Cutting an open chain of 8 sites into fragments: lower bounds in the Hubbard model

The eight sites have one orbital each, and the seven bonds are 1–2–…–8. The Hamiltonian is H = −t Σ hᵢⱼ + Σ εᵢnᵢ + U Σ nᵢ↑nᵢ↓, where hᵢⱼ = Σσ (c†ᵢσ cⱼσ + h.c.) hops along a bond. Here t = 1 and U = 8, so energies are in units of t. The site energy εᵢ is −3 on sites 3 and 6, and 0 elsewhere.

We bound E₀, the lowest energy of this finite lattice model with six electrons, using interacting pieces of at most four sites.

Bounds are rounded outwards (lower ones down, upper ones up, after a tiny safety margin that can shift even round values). Gaps and percentages come from the printed numbers.

From above, the best determinant found, which breaks spin symmetry with |n↑ − n↓| up to 0.91, gives −9.303 and a Lanczos vector of spin 0 over 3136 determinants gives E₀ ≤ −10.170, with a hopping energy of −5.88. For a lower bound, put xᵢ = nᵢ − 1 and qᵢ = xᵢ²/2. Since Σxᵢ = −2, the on-site terms equal 8Σqᵢ − 3x₃ − 3x₆ − 14, and any multiple μ(Σxᵢ + 2) can be subtracted. If H is cut into pieces, E₀ is at least the sum of their lowest eigenvalues, each taken over all electron numbers N and spins S (Anderson's bound).

Start with the bonds. Each term is shared equally among those of the seven pieces that contain it. Here μ = −4.2, which leaves a constant of −5.6. Like pieces share a row.

piece | how many | N, S | energy ≥
−h₁₂ + 8q₁ + 4q₂ + 4.2x₁ + 2.1x₂ | 2 | 1, 1/2 | −1.152
−h₂₃ + 4(q₂ + q₃) + 2.1x₂ + 0.6x₃ | 4 | 2, 0 | −0.901
−h₄₅ + 4(q₄ + q₅) + 2.1(x₄ + x₅) | 1 | 1, 1/2 | −1.101

So E₀ ≥ −5.6 − 2×1.152 − 4×0.901 − 1.101 = −12.609. The pieces' ground states disagree: ⟨q₄⟩ is 0.091 in {3, 4} but 0.250 in {4, 5} (the symmetry-averaged trial state has 0.158). Moving a little of a term to the piece where it contributes the higher energy raises the sum.

The next table tunes the shares, then adds a free-electron piece that spans the whole graph (its minimum is −Σ|one-electron levels|), and then lets overlapping pieces trade terms Sᵢ·Sⱼ, xᵢxⱼ and longer hops that cancel in the sum. Each entry has its own tuned μ. A piece that lies inside a larger one is dropped.

pieces | how many | sites in each | equal | tuned | free piece | trades | gap/hopping energy | seconds
bonds | 7 | 2 | −12.603 | −12.037 | −12.010 | −12.010 | 31% | 0.3
stars (a site and its neighbours) | 6 | 3 | −11.038 | −10.803 | −10.803 | −10.799 | 11% | 0.3
connected sets of four | 5 | 4 | −10.882 | −10.460 | −10.460 | −10.442 | 4.6% | 0.6

For the connected sets of four, the three steps remove 59%, 0% and 3% of the equal shares' gap.

Here is a whole certificate on the connected sets of four, with the shares from the column “tuned” rounded. Here μ = −3.3, which leaves a constant of −7.4. Two pieces are left with no terms. Copies are images under the symmetry (1↔8, 2↔7, 3↔6, 4↔5). A piece's slack is its mean in the symmetry-averaged trial state less its bound.

piece | copies | N, S | energy ≥ | slack
−(h₁₂ + h₂₃) − 0.5h₃₄ + 8(q₁ + q₂) + 6.2q₃ + 0.9q₄ + 3.3(x₁ + x₂) + 0.2x₃ + 0.3x₄ | 2 | 4, 0 | −1.059 | 0.076
−0.5(h₃₄ + h₅₆) − h₄₅ + 1.8(q₃ + q₆) + 7.1(q₄ + q₅) + 0.1(x₃ + x₆) + 3(x₄ + x₅) | 1 | 4, 0 | −0.964 | 0.161

So E₀ ≥ −7.4 − 2×1.059 − 0.964 = −10.482. The slacks of all copies add up to 0.313, which is this certificate's gap up to rounding, and 51% of that lies in the piece on {3, 4, 5, 6}. The best entry in the table of all the cuts gives −10.442 ≤ E₀ ≤ −10.170.